Bound states of a waveguide link with two leads

· A B · · · · · · · ·
· · C · D · · · · · ↑
· E F G H I J K L M N
O P · · Q · · R · · ·
· S T · U · · · · · ·
· · ↓ · · · · · · · ·

A to U are unit squares. Each arrow continues its row or column to infinity. With hard walls, bound the eigenvalues λₙ of −∇² below the continuum.

Bounds are rounded outwards (lower ones down, upper ones up). Gaps and binding energies come from the printed numbers.

The leads are 1 wide, so the continuum's edge is π² = 9.869604. Cutting off the leads and separating these pieces, with Neumann conditions on all sides that aren't entirely wall, can only lower any level that lies below the edge:

piece | size | hard on | levels/π²
AB | 2×1 | left, right, top | (1/2)² + (1/2)² = 1/2; too high: 1 + (1/2)² = 5/4
C | 1×1 | left, right | too high: 1 + 0 = 1
D | 1×1 | left, right, top | too high: 1 + (1/2)² = 5/4
EPS | 1×3 | bottom, top | 0 + (1/3)² = 1/9; 0 + (2/3)² = 4/9; too high: 0 + 1 = 1
F | 1×1 | bottom | 0 + (1/2)² = 1/4; too high: 1 + (1/2)² = 5/4
G | 1×1 | bottom, top | too high: 0 + 1 = 1
H | 1×1 | no side | 0 + 0 = 0; too high: 0 + 1 = 1
IJ, LM | 2×1 | bottom, top | too high: 0 + 1 = 1
KR | 1×2 | bottom, top | 0 + (1/2)² = 1/4; too high: 0 + 1 = 1
N | 1×1 | right, bottom | (1/2)² + (1/2)² = 1/2; too high: (1/2)² + (3/2)² = 5/2
O | 1×1 | left, bottom, top | too high: (1/2)² + 1 = 5/4
QU | 1×2 | left, right, bottom | too high: 1 + (1/4)² = 17/16
T | 1×1 | right, top | (1/2)² + (1/2)² = 1/2; too high: (1/2)² + (3/2)² = 5/2

With eight values below 1, at most eight levels lie there. Hard walls around EFGHIJKLMN give 101/100, too high to show binding.

Cut each lead off. A hard wall at the cut raises the levels. A Robin wall with the coefficient κ = √(t − ε), where t is that lead's threshold, can only lower any level that lies below the energy ε. With ε at the edge, finite elements (Lehmann–Goerisch from below, Ritz from above) bracket the count:

lead kept, in widths | Robin levels ≥ | hard levels ≤ | count | time
0 | 6.521, 7.061, 7.761, 8.008, 8.271, 8.776, 9.718, 11.12 | 6.523, 7.233, 8.036, 8.167, 9.662, 10.66 | 5 to 7 | 0.7 s
1/2 | 6.521, 7.178, 7.991, 8.033, 8.913, 9.062, 9.723, 11.10 | 6.523, 7.201, 8.033, 8.079, 9.536, 9.776, 9.899 | 6 to 7 | 0.9 s
3/2 | 6.521, 7.188, 8.023, 8.042, 9.140, 9.204, 9.728, 10.81 | 6.523, 7.191, 8.027, 8.048, 9.280, 9.301, 9.758, 11.13 | 7 | 0.9 s

Putting ε at each level gives the lower bounds below, and trial tails that decay at the rate κ give the upper ones. Binding is the edge minus the upper bound.

n | κ | lower | upper | binding/edge | gap/binding
1 | 1.829 | 6.52123 | 6.52191 | 33.9% | 0.020%
2 | 1.636 | 7.18949 | 7.19001 | 27.1% | 0.019%
3 | 1.357 | 8.02549 | 8.02578 | 18.7% | 0.016%
4 | 1.35 | 8.04477 | 8.04508 | 18.5% | 0.017%
5 | 0.8175 | 9.20087 | 9.20103 | 6.77% | 0.024%
6 | 0.7882 | 9.24779 | 9.24801 | 6.30% | 0.035%
7 | 0.364 | 9.73669 | 9.73696 | 1.34% | 0.20%

So exactly seven levels lie below the edge. The maps give the trial probabilities in percent (uncertified), with the sign of ψ, or ± where both signs matter.

n = 1, with under 1% in the leads:
 · <1 <1  ·  ·  ·  ·  ·  ·  ·  ·
 ·  · <1  ·  7  ·  ·  ·  ·  ·  ·
 · <1  2  9 66  8 <1 <1 <1 <1 <1
<1 <1  ·  ·  8  ·  · <1  ·  ·  ·
 · <1 <1  · <1  ·  ·  ·  ·  ·  ·

n = 2, with 1% in the leads:
  ·  <1  <1   ·   ·   ·   ·   ·   ·   ·   ·
  ·   ·  +4   ·  <1   ·   ·   ·   ·   ·   ·
  · +19 +19  +1  −1  <1  <1  <1  <1  <1  <1
 +6 +35   ·   ·  <1   ·   ·  <1   ·   ·   ·
  · +11  +3   ·  <1   ·   ·   ·   ·   ·   ·

n = 3, with 1% in the leads:
  ·  <1  −1   ·   ·   ·   ·   ·   ·   ·   ·
  ·   ·  −5   ·  <1   ·   ·   ·   ·   ·   ·
  ·  −1 −13  −2  <1  +1  +7 +38  +7  +1  <1
 +1  +5   ·   ·  <1   ·   ·  +8   ·   ·   ·
  ·  +6  +3   ·  <1   ·   ·   ·   ·   ·   ·

n = 4, with 1% in the leads:
  ·  <1  +2   ·   ·   ·   ·   ·   ·   ·   ·
  ·   ·  +7   ·  <1   ·   ·   ·   ·   ·   ·
  ·  +2 +20  +3  −1  <1  +4 +25  +5  <1  <1
 −2  −8   ·   ·  <1   ·   ·  +5   ·   ·   ·
  ·  −9  −6   ·  <1   ·   ·   ·   ·   ·   ·

n = 5, with 29% in the leads:
  ·  <1  <1   ·   ·   ·   ·   ·   ·   ·   ·
  ·   ·  <1   ·  <1   ·   ·   ·   ·   ·   ·
  ·  <1  <1  <1  <1  <1  −1  −1  +2 +21 +46
 <1  <1   ·   ·  <1   ·   ·  <1   ·   ·   ·
  ·  <1  <1   ·  <1   ·   ·   ·   ·   ·   ·

n = 6, with 20% in the leads:
  ·  +2  +8   ·   ·   ·   ·   ·   ·   ·   ·
  ·   ·  +6   ·  <1   ·   ·   ·   ·   ·   ·
  ·  −6  +2  +1  <1  <1  <1  <1  <1  <1  <1
 −3 −12   ·   ·  <1   ·   ·  <1   ·   ·   ·
  · +10 +30   ·  <1   ·   ·   ·   ·   ·   ·

n = 7, with 6% in the leads:
  · +16 +48   ·   ·   ·   ·   ·   ·   ·   ·
  ·   · +12   ·  <1   ·   ·   ·   ·   ·   ·
  ·  −1  −7  −2  <1  <1  <1  <1  <1  <1  <1
 +1  +3   ·   ·  <1   ·   ·  <1   ·   ·   ·
  ·  ±1  −3   ·  <1   ·   ·   ·   ·   ·   ·